Hydrogen in a spherical cavity with a harmonic potential and a Neumann wall: local-energy bounds

In atomic units, H = −½∇² − 1/r + 0.005r² acts in the 3D continuum region r < 4, with ∂ψ/∂r = 0 at r = 4. Bound E, the lowest level with ℓ = 0, from both sides. Levels are counted within that sector.

Bounds are rounded outwards (lower ones down, upper ones up). Gaps come from the printed numbers.

Put r = 4x and write the radial function as f(x). On 0 < x < 1,
  Hf = [−25x f″ − 50f′ − (200 − 64x³)f]/(800x).
The boundary condition is f′(1) = 0. If f > 0 inside, E lies between the extremes of the local energy e = Hf/f (Barta). For e to stay finite, f needs f′(0) = −4f(0) (the cusp).

For f = a₀ + a₁x + a₂x² that means 4a₀ + a₁ = 0 and a₁ + 2a₂ = 0, so f = 1 − 4x + 2x². It has a zero between 0 and 1/2, since f(1/2) = −1/2, and gives no bound.

Degree 6 allows:
  f = 21 − 84x + 164x² − 195x³ + 146x⁴ − 63x⁵ + 12x⁶,
  f′ = −84 + 328x − 585x² + 584x³ − 315x⁴ + 72x⁵,
  f″ = 328 − 1170x + 1752x² − 1260x³ + 360x⁴,
  800x·Hf = −7800x + 25700x² − 32656x³ + 12674x⁴ + 10496x⁵ − 14880x⁶ + 9344x⁷ − 4032x⁸ + 768x⁹,
  e = (−3900 + 12850x − 16328x² + 6337x³ + 5248x⁴ − 7440x⁵ + 4672x⁶ − 2016x⁷ + 384x⁸)/(8400 − 33600x + 65600x² − 78000x³ + 58400x⁴ − 25200x⁵ + 4800x⁶).
Expand both polynomials in x^j(1 − x)^(8 − j):
j | numerator | denominator | ratio
0 | −3900 | 8400 | −0.4643
1 | −18350 | 33600 | −0.5461
2 | −35578 | 65600 | −0.5423
3 | −40181 | 80400 | −0.4998
4 | −31237 | 64400 | −0.4850
5 | −18288 | 34800 | −0.5255
6 | −7060 | 13200 | −0.5348
7 | −1533 | 3200 | −0.4791
8 | −193 | 400 | −0.4825
The denominators are positive, so f has no other zero and e is a weighted mean of the ratios. Rows 1 and 0, rounded outwards, prove −0.5462 ≤ E ≤ −0.4642. Subdivision sharpens that to −0.5201 ≤ E ≤ −0.4642, with e least near x = 0.34.

Degree 8 does better:
  f = 44 − 176x + 353x² − 466x³ + 449x⁴ − 319x⁵ + 159x⁶ − 49x⁷ + 7x⁸,
  f′ = −176 + 706x − 1398x² + 1796x³ − 1595x⁴ + 954x⁵ − 343x⁶ + 56x⁷,
  f″ = 706 − 2796x + 5388x² − 6380x³ + 4770x⁴ − 2058x⁵ + 392x⁶,
  800x·Hf = −17750x + 69200x² − 128484x³ + 138186x⁴ − 80558x⁵ + 6976x⁶ + 25936x⁷ − 21816x⁸ + 10176x⁹ − 3136x¹⁰ + 448x¹¹,
  e = (−8875 + 34600x − 64242x² + 69093x³ − 40279x⁴ + 3488x⁵ + 12968x⁶ − 10908x⁷ + 5088x⁸ − 1568x⁹ + 224x¹⁰)/(17600 − 70400x + 141200x² − 186400x³ + 179600x⁴ − 127600x⁵ + 63600x⁶ − 19600x⁷ + 2800x⁸).
Expand both polynomials in x^j(1 − x)^(10 − j):
j | numerator | denominator | ratio
0 | −8875 | 17600 | −0.5043
1 | −54150 | 105600 | −0.5128
2 | −152217 | 299600 | −0.5081
3 | −264243 | 520800 | −0.5074
4 | −312754 | 610800 | −0.5120
5 | −261685 | 507600 | −0.5155
6 | −156612 | 305200 | −0.5131
7 | −67633 | 132400 | −0.5108
8 | −20731 | 40400 | −0.5131
9 | −4113 | 8000 | −0.5141
10 | −411 | 800 | −0.5138
Rows 5 and 0, rounded outwards, prove −0.5156 ≤ E ≤ −0.5042.

The next level in the sector is Δ ≈ 0.429 higher. Polynomials fitted to flatten e about a numerical solution's energy, checked exactly, give:
degree | lower | upper | gap/Δ | seconds
4 | −0.67 | −0.27 | 0.93 | 0.007
6 | −0.519 | −0.499 | 0.047 | 0.01
8 | −0.51067 | −0.51012 | 0.0013 | 0.01
10 | −0.5103979 | −0.5103887 | 2.1e-5 | 0.02
13 | −0.510393332 | −0.510393319 | 3.0e-8 | 0.03

At E ≈ −0.5104 the eigenfunction's series begins 1 − 4x + 8.06x² − 10.8x³ + 11.0x⁴ − 9.17x⁵, and f/44 begins 1 − 4x + 8.02x² − 10.6x³ + 10.2x⁴ − 7.25x⁵. The printed f of degree 8 has ⟨r⟩ ≈ 1.645, against 1.652 for the eigenfunction (both uncertified). Its bounds are 0.027 Δ apart, while its mean energy is only 1.5e-5 Δ above E (from unrounded values).

Local-energy bounds on the same level as the outer wall moves:
outer wall's r | lower | upper
2.8 | −0.62163 | −0.62162
3.6 | −0.53213 | −0.53212
4 | −0.51040 | −0.51039
5.2 | −0.48843 | −0.48842
Enlarging the cavity from 2.8 to 3.6 raises the level, which couldn't happen with ψ = 0 on that wall.